Rydberg blockade on a 20-site patch of the maple-leaf lattice, at detuning Δ = −1

20 atoms sit on a triangular grid of spacing 1 (dots are empty):
   1   2   3   .   4   5
 .   .   6   7   8   9
  10  11  12  13  14   .
15  16  17   .  18  19
   .   .   .   .  20   .
A radius of 1.9 blockades 61 pairs. No such pair may be doubly excited. In units of half the Rabi frequency, H = −Σ σˣᵢ − Δk on the allowed configurations, where k counts excited atoms and Δ = −1. Bound the lowest energy E₀.

Bounds, including those on Hψ/ψ, ⟨k⟩ and the cliques' levels, are rounded outwards (lower ones down, upper ones up). Widths come from the printed bounds.

Keeping the blockade only inside the cliques {1}, {2,3,6,7}, {4,5,8,9}, {10,11,15,16}, {12,13,17}, {14,18,19,20} enlarges the space, which can only lower the energy. Each clique is then a superatom whose drive grows as √size, with lowest level −(−1 + √(1 + 4×4))/2 > −1.562, −(−1 + √(1 + 4×3))/2 > −1.303 and −(−1 + √(1 + 4×1))/2 > −0.619, so E₀ ≥ −4×1.562 − 1.303 − 0.619 = −8.17.

Off-diagonal elements are ≤ 0, so E₀ ≥ min Hψ/ψ for any ψ > 0 (Barta). The N(k) configurations with k excitations leave at most F(k) atoms free to be excited. Take ψ = 0.42ᵏ. Then Hψ/ψ (last column) is lowest for an excited set that leaves the most free:
k | N | such a set | its free atoms | F | −k/0.42 + k − 0.42F ≥
0 | 1 | {} | {1…20} | 20 | −8.4
1 | 20 | {1} | {3,4,5,7,8,9,11…20} | 16 | −8.11
2 | 129 | {1,15} | {3,4,5,7,8,9,12,13,14,17,18,19,20} | 13 | −8.23
3 | 335 | {1,15,17} | {3,4,5,7,8,9,14,18,19,20} | 10 | −8.35
4 | 365 | {1,3,15,17} | {4,5,9,14,18,19,20} | 7 | −8.47
5 | 148 | {1,3,5,15,17} | {14,18,19,20} | 4 | −8.59
6 | 20 | {1,3,4,11,13,20} | {} | 0 | −8.29
So this ψ gives E₀ ≥ −8.59. From above, ψ = 0.35ᵏ weights the rows by N×0.1225ᵏ, mostly k = 0 (16.4%), k = 1 (40.2%), k = 2 (31.8%), k = 3 (10.1%) and k = 4 (1.4%). The unrounded weights give ⟨k⟩ ≥ 1.399, so E₀ ≤ −(−1 + 2/0.35)⟨k⟩ ≤ −6.59.

Now let ψ be any function of k. Barta gives E₀ ≥ −8.28 if every ratio r(k) = ψ(k+1)/ψ(k) has F(k)r(k) ≤ 8.28 + k − k/r(k−1). Rounding each down:
  r(0) = 8.28/20 → 0.414
  r(1) = (8.28 + 1 − 1/0.414)/16 → 0.429
  r(2) = (8.28 + 2 − 2/0.429)/13 → 0.432
  r(3) = (8.28 + 3 − 3/0.432)/10 → 0.433
  r(4) = (8.28 + 4 − 4/0.433)/7 → 0.434
  r(5) = (8.28 + 5 − 5/0.434)/4 → 0.439
and finally 8.28 + 6 − 6/0.439 ≈ 0.61 ≥ 0. This is a tridiagonal eigenproblem with squared off-diagonals (k+1)F(k) = 20, 32, 39, 40, 35, 24. Rayleigh's upper bound replaces F(k) by its mean (k+1)N(k+1)/N(k), giving 20, 2²×129/20 ≈ 25.8, 3²×335/129 ≈ 23.4, 4²×365/335 ≈ 17.4, 5²×148/365 ≈ 10.1, 6²×20/148 ≈ 4.86.

Barta's and Rayleigh's bounds, each optimized separately, with parameters counted after symmetry and widths relative to the 6.7547 that driving provably gains:
  ψ(k), from the two tridiagonal eigenvalues (6 parameters): [−8.2749, −6.6127], 25%
  a factor per excited atom (20 parameters): [−7.9597, −6.7399], 18%
  × a function of k (25 parameters, 0.1 s): [−7.3415, −6.7444], 8.8%
  × a factor per free atom (42 parameters, 0.3 s): [−6.8313, −6.7543], 1.1%
  × pair factors at distance 2 in the blockade graph (114 parameters, 3 s): [−6.7809, −6.7546], 0.39%
  eigenvector (all 1018 configurations): [−6.7548, −6.7547]

Eigenvectors also give E₀ ≥ −6.3821 at Δ = −1.25 and −7.1643 at −0.75. By concavity in Δ, the ground state's ⟨k⟩ lies between 4(6.7547 − 6.3821) = 1.4904 and 4(7.1643 − 6.7547) = 1.6384.